Closed-form bounds for a C₂₀H₁₄ hydrocarbon with four hexagons in the Hubbard model

The molecule is C₂₀H₁₄, with the SMILES C=C1C=CC=C2C=C3C(=C)C4=CC=CC=C4C=C3C=C12. Its 20 carbons, numbered in that order, have one π orbital each, and the 23 bonds are 1–2–…–10, 11–12–…–20, 2–20, 6–20, 8–18, 9–11 and 11–16. The Hamiltonian is H = −t Σ hᵢⱼ + U Σ nᵢ↑nᵢ↓, where hᵢⱼ = Σσ (c†ᵢσ cⱼσ + h.c.) hops along a bond. Here t = 1 and U = 3, so energies are in units of t.

We bracket E₀, the lowest energy of this finite lattice model with 20 π electrons, from the bond graph and its spectrum. Working figures are rounded, while bounds come from interval arithmetic.

Bounds are rounded outwards (lower ones down, upper ones up), and working figures to the nearest. Gaps and percentages come from the printed bounds.

The graph is bipartite, with the 10 atoms 1, 3, 5, 7, 9, 12, 14, 16, 18 and 20 on one sublattice and 10 on the other, so by Lieb's theorem the ground state has spin 0. Its adjacency matrix A has no zero eigenvalues, and the eigenvalues are ±x, where y = x² solves y¹⁰ − 23y⁹ + 219y⁸ − … + 4 = 0. So x = 2.51115, 2.24699, 1.83247, 1.56817, 1.41421, 1.27038, 1, 0.90539, 0.61587 and 0.12313. Dropping the repulsion gives E₀ ≥ −2Σx ≥ −26.976.

At half filling the repulsion equals 1.5Σ(nᵢ − 1)². Shared equally among each atom's bonds, it leaves 23 dimers, whose lowest states are singlets at w/2 − √(w²/4 + 4), with w the mean of 3/degree over the two ends.

degrees | bonds | w | energy ≥
1 and 3 | 2 | 2 | −1.2361
2 and 2 | 5 | 3/2 | −1.3861
2 and 3 | 10 | 5/4 | −1.4704
3 and 3 | 6 | 1 | −1.5616

These add up to −33.4763, worse than dropping the repulsion. Give each atom all of its repulsion and half of each hop. Its d neighbours act as one orbital with hopping √d/2, so that star's lowest energy is 0.75 − √(0.5625 + d). With two of degree 1, 10 of degree 2 and eight of degree 3, E₀ ≥ −2×0.5000 − 10×0.8508 − 8×1.1375 = −18.6080.

Langer and Mattis's bound splits H − 15 by spin, into two copies of Tσ + 0.75Σsᵢ(nᵢσ − ½), where Tσ is one spin's hopping and sᵢ = 2nᵢ,−σ − 1 = ±1 is conserved. With s the diagonal matrix of those signs, each is at least −½tr√(A² + 0.5625 − 0.75(As + sA)). Changing sign on one sublattice reverses only the last term, so by concavity it can be dropped:
E₀ ≥ 15 − tr√(A² + 0.5625) ≈ 15 − 2(2.6208 + 2.3689 + 1.9800 + 1.7383 + 1.6008 + 1.4753 + 1.2500 + 1.1757 + 0.9705 + 0.7600) = −16.8806, and the certified bound is E₀ ≥ −16.881.

For upper bounds, let the two spins fill the negative levels of −A with opposite staggered potentials ±Δ. At Δ = 0.9, with ω = √(x² + Δ²), each eigenvalue ±x contributes −x²/ω to the hopping energy and Δ/ω to the total staggered moment.

x | eigenvalues | ω | x²/ω | Δ/ω
2.51115 | 2 | 2.6676 | 2.3639 | 0.3374
2.24699 | 2 | 2.4205 | 2.0859 | 0.3718
1.83247 | 2 | 2.0416 | 1.6448 | 0.4408
1.56817 | 2 | 1.8081 | 1.3601 | 0.4978
1.41421 | 2 | 1.6763 | 1.1931 | 0.5369
1.27038 | 2 | 1.5569 | 1.0366 | 0.5781
1.00000 | 2 | 1.3454 | 0.7433 | 0.6689
0.90539 | 2 | 1.2766 | 0.6421 | 0.7050
0.61587 | 2 | 1.0905 | 0.3478 | 0.8253
0.12313 | 2 | 0.9084 | 0.0167 | 0.9908

The hopping energy is −22.8686, and the moment per atom is m = 0.59528. Each atom's double occupancy is (1 − mᵢ²)/4, and uneven moments only lower the total, so this spin-density wave's repulsion is at most 15(1 − m²) ≈ 9.6846, and E₀ ≤ −13.183. A self-consistent unrestricted determinant reaches −13.296, with |n↑ − n↓| = 0.81 (1), 0.80 (10), 0.64 (17), 0.62 (7, 19), 0.61 (3, 5), 0.59 (12, 15), 0.57 (4, 13, 14), 0.51 (9), 0.49 (2, 8, 11, 20), 0.47 (6, 18) and 0.46 (16) on the atoms in brackets.

The free determinant Φ can also be mixed with Σ(nᵢ↑ − ½)(nᵢ↓ − ½)Φ. Φ's bond orders pᵢⱼ = (sign A)ᵢⱼ run from 0.410 on 2–20 to 0.786 on 9–10. Before rounding, they have Σp⁴ = 3.3962 over all pairs and Σp³ = 5.1096 over bonds. By Wick's theorem the new state has norm² v = (20 + 2×3.3962)/16 = 1.6745, and lies (26.9755 + 2×5.1096)/(4v) = 5.5531 above Φ. This two-state mixture has about −11.9755 + 2.77655 − √(2.77655² + 9v), and gives E₀ ≤ −13.971.

A product of singlets puts the six-electron ground state on the hexagons {2, 3, 4, 5, 6, 20} and {11, 12, 13, 14, 15, 16} (at most −4.4333 each) and the two-electron one on 7–8, 9–10 and 18–19 (1.5 − √6.25 = −1.0000 each), and leaves one electron on each of atoms 1 and 17. The other eight bonds average to zero, so E₀ ≤ −11.866.

With the two-state mixture, −16.881 ≤ E₀ ≤ −13.971, a gap of 21% of that state's binding energy from separate atoms. Redoing the closed-form constructions at other U, with Δ retuned (to 0, the free determinant, for U ≤ 1), gives:

U | E₀ ≥ | ≤ spin-density wave | ≤ two-state mixture | ≤ product of singlets | gap to the best of these
0.5 | −24.693 | −24.475 | −24.549 | −19.847 | 0.59%
1 | −22.733 | −21.975 | −22.262 | −17.886 | 2.1%
2 | −19.468 | −17.115 | −17.994 | −14.527 | 8.2%
4 | −14.808 | −10.496 | −10.072 | −9.822 | 41%
8 | −9.639 | −5.608 | 5.083 | −5.512 | 72%
16 | −5.440 | −2.856 | 34.912 | −2.859 | 90%